Sum-rule bounds on the Van Vleck susceptibility of fulminate

Fulminate, CNO⁻, is linear, in the order C–N–O along z. It has C–N = 1.19 Å and N–O = 1.25 Å. Ĥ is the Coulomb Hamiltonian of 10 electrons (12 more are frozen) in 10 orbitals: 1π⁴ 7σ² 2π⁴ of Hartree–Fock (RHF) in aug-cc-pVDZ, and the 5 virtual combinations spanning their coupled response to a magnetic field along x. Its rounded integrals define a finite-basis problem, not the continuum one. Energies are in Eh, with totals counted from E(RHF) = −167.115 Eh. The Fock levels are 1π −0.391 (48% on N), 7σ −0.250 (94% on C), 2π −0.146 (51% on O), v₁ 0.442, v₂ 0.530, v₃ 0.833, v₄ 1.156 and v₅ 1.549. Percentages are uncertified weights of orbitals on atoms and, below, of vectors in excitations i → a of the RHF determinant (only the largest are listed).

ψ is the lowest of 4936 ¹A₁ states (in C₂v). An excited state n, at ω above it, has strength s = |⟨n|L_x|ψ⟩|², with the electrons' angular momentum taken about the centre of nuclear charge. Bound ξ_xx = ½Σs/ω in atomic units, from the sums m_k = Σsωᵏ, which are expectation values in ψ, and a sharp floor under ω. Bounds are rounded outwards. Widths are taken from the printed bounds; other table entries, intermediate steps and diagnostics use unrounded values.

L_x takes ψ into 4836 excited ¹B₂ states, as 23% 7σ → v₁, 18% 2π → v₂ and 16% 1π → v₄. The lowest (69% 7σ → v₁) has ω ≥ Δ = 0.379. Both ψ and Δ come from an untimed diagonalization, and are then verified. The sums are m₀ = 19.2702, m₁ = 16.9607, m₂ = 18.5696 and m₃ = 23.3364. Putting every ω at Δ gives Unsöld's ξ_xx ≤ ½m₀/Δ = 9.6351/0.379 ≈ 25.5. The mean is a₁ = m₁/m₀ = 0.88015, so by convexity ξ_xx ≥ 9.6351/0.88015 ≈ 10.9. With the variance b₁² = m₂/m₀ − a₁² ≈ 0.18898, the worst case is a 2×2 matrix with elements a₁, b₁ and a* that has one level at Δ. That needs a* = 0.379 + 0.18898/(0.88015 − 0.379) ≈ 0.7561, so ξ_xx ≤ 9.6351/(0.88015 − 0.18898/0.7561) ≈ 15.3. From m₃ the true element is a₂ ≈ 1.040, and 9.6351/(0.88015 − 0.18898/1.040) ≈ 13.79 is a lower bound again. In general the sums through m_2k fix k Lanczos steps, and ξ_xx = ½m₀/(a₁ − b₁²/(a₂ − b₂²/…)). As the derivatives of 1/ω alternate in sign, this is too low when cut off after a_k (Gauss), and too high when closed by the a* that puts a pole at Δ (Radau):
k | a_k | b_k | a* | ξ_xx ≥ | ≤ | width/middle
1 | 0.8802 | 0.4347 | 0.7561 | 10.9 | 15.3 | 34%
2 | 1.040 | 0.3128 | 0.7236 | 13.79 | 14.36 | 4.0%
3 | 1.276 | 0.6574 | 1.162 | 14.08 | 14.23 | 1.1%
4 | 2.448 | 1.213 | 1.524 | 14.139 | 14.186 | 0.33%
5 | 2.770 | 0.9437 | 1.093 | 14.157 | 14.170 | 0.092%
6 | 2.572 | 1.212 | 1.373 | 14.1612 | 14.1650 | 0.027%

The 6 steps take 110 ms. At k = 2, Gauss puts the rounded strengths 11.38 at 0.518 and 7.89 at 1.402, and Radau 5.63 at 0.379, 7.71 at 0.782 and 5.94 at 1.483. The uncertified spectrum's main lines are 0.626 at 0.379 (69% 7σ → v₁), 6.50 at 0.433 (74% 2π → v₂) and 3.20 at 0.711 (71% 2π → v₃). Radau's pole at Δ gives 52% of its bound, but the real level only 5.8% of ξ_xx. The upper side has 34% of the unrounded slack.

For comparison, coupled Hartree–Fock with all electrons and all of aug-cc-pVDZ gives ξ_xx = 18.0 (uncertified).